Counting the bound states of the well e^(−r)/r^(3/2)

In the continuum in three dimensions, H = −∇² + V(r) (ħ = 1, mass ½), with V(r) = −250e^(−r)/r^(3/2). For E = 0, −1000 and −20000, limit the number N(ℓ) of levels below E with angular momentum ℓ, and the total Σ(2ℓ + 1)N(ℓ).

Limits and their constants are rounded outwards to the digits shown (lower ones down, upper ones up), before being turned into whole counts; bounds on q may have an extra margin. The tables' limits and the percentages come from the printed numbers.

In t = ln r, N(ℓ) counts the levels of −d²/dt² − q below −λ², where λ = ℓ + ½ and q = r²(E − V). At E = 0, q = 250√r e^(−r), which peaks at r ≈ 0.50. As q ≤ 107.23 ≤ 10.5², only ℓ ≤ 9 can count (Hardy). Each nodal interval needs its own share of ∫q₊^p dt, where q₊ = max(q, 0) (Bargmann for p = 1, otherwise Glaser–Martin–Grosse–Thirring):
∫q₊ dt = 250√π ≈ 443.11, times 1/2, gives N ≤ 221.6/λ
∫q₊² dt = 31250, times 3/16, gives N ≤ 5860/λ³
∫q₊⁴ dt = 244140625, times 945/8192, gives N ≤ 28170000/λ⁷
∫√q₊ dt ≈ 68.172, times 2/π, gives N ≤ 43.40, as V is monotonic (Calogero–Cohn)
Solvable wells in t, with y ∝ r^b, give both limits. Morse's c + A(2y − y²) has ⌈(√A − √(λ² − c))/|b| − ½⌉ levels. Pöschl and Teller's c + Ay/(1 + y)² has ⌈(√(A + b²/4) − 2√(λ² − c))/b − ½⌉ levels. A negative count means none. Interval arithmetic proves:
(a) Aimed at ℓ = 6, y = √(r/0.54) allows q ≥ −4.37 + 110(2y − y²), so N ≥ ⌈20.476 − 2√(λ² + 4.37)⌉.
(b) Aimed at ℓ = 0, y = √(r/0.59) allows q ≥ −0.1 + 99(2y − y²), so N ≥ ⌈19.399 − 2√(λ² + 0.1)⌉.
(c) Aimed at ℓ = 6, y = (r/0.36)^(5/4) allows q ≤ 26.22 + 388y/(1 + y)², so N ≤ ⌈15.267 − 8√(λ² − 26.22)/5⌉ for λ² > 26.22.
(d) Aimed at ℓ = 0, y = (r/0.22)^(3/4) allows q ≤ 0.24 + 1000y/(1 + y)², so N ≤ ⌈125/3 − 8√(λ² − 0.24)/3⌉.
The table has the three integral limits that depend on λ, which are to be rounded down, and the lettered ones, which are to be rounded up. Then come the range that all the limits prove, Calogero and Cohn's included, and the true N from a validated node count.
ℓ | p=1 | p=2 | p=4 | (a) | (b) | (c) | (d) | proved | N
0 | 443.2 | 46900 | 3610000000 | 16.17 | 18.21 | none | 41.40 | 19–42 | 21
1 | 147.8 | 1740 | 1650000 | 15.33 | 16.33 | none | 37.89 | 17–38 | 19
2 | 88.7 | 376 | 46200 | 13.95 | 14.35 | none | 35.13 | 15–36 | 16
3 | 63.4 | 137 | 4380 | 12.32 | 12.37 | none | 32.43 | 13–33 | 14
4 | 49.3 | 64.4 | 754 | 10.55 | 10.37 | none | 29.74 | 11–30 | 12
5 | 40.3 | 35.3 | 186 | 8.70 | 8.38 | 12.06 | 27.06 | 9–13 | 10
6 | 34.1 | 21.4 | 57.5 | 6.82 | 6.38 | 8.87 | 24.39 | 7–9 | 8
7 | 29.6 | 13.9 | 21.2 | 4.90 | 4.38 | 6.50 | 21.71 | 5–7 | 6
8 | 26.1 | 9.55 | 8.79 | 2.96 | 2.38 | 4.42 | 19.04 | 3–5 | 4
9 | 23.4 | 6.84 | 4.04 | 1.02 | 0.38 | 2.47 | 16.37 | 2–3 | 2
The total, 774, is bracketed by 19 + 51 + 75 + 91 + 99 + 99 + 91 + 75 + 51 + 38 = 689 and 42 + 114 + 180 + 231 + 270 + 143 + 117 + 105 + 85 + 57 = 1344. For ℓ ≤ 9, Bargmann alone allows 4402, and all the integrals 2140. Numerically, as λ rises from ½, N drops at λ ≈ 0.585, 1.044, 1.502, 1.962, 2.423, 2.886, 3.351, 3.817, 4.287, 4.758, 5.232, 5.709, 6.188, 6.669, 7.153, 7.640, 8.129, 8.620, 9.113, 9.609 and 10.107. These have Σλ ≈ 110.784 and Σλ³ ≈ 5859.2, which are 50% and 99.99% of their Lieb–Thirring limits, 221.6 and 5860.

At E = −1000, q = 250(√r e^(−r) − 4r²), which peaks at r ≈ 0.12 and vanishes at 0.321. As q ≤ 62.42 ≤ 8.5², only ℓ ≤ 7 can count. The integrals are about 204.16, 8153.7, 2.1216×10⁷ and 42.757, so N ≤ 102.1/λ, 1529/λ³, 2448000/λ⁷ and 27.22.
(a) Aimed at ℓ = 0, y = r/0.13 allows q ≥ −0.02 + 62(2y − y²), so N ≥ ⌈7.374 − √(λ² + 0.02)⌉.
(b) Aimed at ℓ = 5, y = (r/0.12)^(3/4) allows q ≤ 10.94 + 52(2y − y²), so N ≤ ⌈9.115 − 4√(λ² − 10.94)/3⌉ for λ² > 10.94.
(c) Aimed at ℓ = 0, y = (r/0.17)^(2/3) allows q ≤ 0.22 + 190(2y − y²), so N ≤ ⌈20.177 − 3√(λ² − 0.22)/2⌉.
ℓ | p=1 | p=2 | p=4 | (a) | (b) | (c) | proved | N
0 | 204.2 | 12300 | 314000000 | 6.85 | none | 19.92 | 7–20 | 13
1 | 68.1 | 454 | 144000 | 5.86 | none | 18.04 | 6–19 | 11
2 | 40.9 | 97.9 | 4020 | 4.87 | none | 16.50 | 5–17 | 9
3 | 29.2 | 35.7 | 381 | 3.87 | 7.59 | 14.98 | 4–8 | 7
4 | 22.7 | 16.8 | 65.6 | 2.87 | 5.05 | 13.47 | 3–6 | 5
5 | 18.6 | 9.20 | 16.1 | 1.87 | 3.26 | 11.96 | 2–4 | 4
6 | 15.8 | 5.57 | 4.994 | 0.87 | 1.66 | 10.46 | 1–2 | 2
7 | 13.7 | 3.63 | 1.84 | −0.13 | 0.14 | 8.95 | 0–1 | 1
The total, 270, is bracketed by 7 + 18 + 25 + 28 + 27 + 22 + 13 = 140 and 20 + 57 + 85 + 56 + 54 + 44 + 26 + 15 = 357.

At E = −20000, q = 250(√r e^(−r) − 80r²), which peaks at r ≈ 0.021 and vanishes at 0.0520. As q ≤ 26.67 ≤ 5.5², only ℓ ≤ 4 can count. The integrals are about 85.032, 1441.2, 681420 and 27.453, so N ≤ 42.52/λ, 270.3/λ³, 78610/λ⁷ and 17.48.
(a) Aimed at ℓ = 3, y = r/0.021 allows q ≥ −0.36 + 27(2y − y²), so N ≥ ⌈4.696 − √(λ² + 0.36)⌉.
(b) Aimed at ℓ = 3, y = (r/0.021)^(3/4) allows q ≤ 4.09 + 23(2y − y²), so N ≤ ⌈5.895 − 4√(λ² − 4.09)/3⌉ for λ² > 4.09.
(c) Aimed at ℓ = 0, y = (r/0.021)^(2/3) allows q ≤ 0.23 + 47(2y − y²), so N ≤ ⌈9.784 − 3√(λ² − 0.23)/2⌉.
ℓ | p=1 | p=2 | p=4 | (a) | (b) | (c) | proved | N
0 | 85.1 | 2170 | 10100000 | 3.91 | none | 9.58 | 4–10 | 8
1 | 28.4 | 80.1 | 4610 | 3.08 | none | 7.66 | 4–8 | 6
2 | 17.1 | 17.3 | 129 | 2.12 | 3.94 | 6.11 | 3–4 | 4
3 | 12.2 | 6.31 | 12.3 | 1.14 | 2.09 | 4.59 | 2–3 | 2
4 | 9.45 | 2.97 | 2.11 | 0.15 | 0.54 | 3.08 | 1 | 1
The total, 69, is bracketed by 4 + 12 + 15 + 14 + 9 = 54 and 10 + 24 + 20 + 21 + 9 = 84.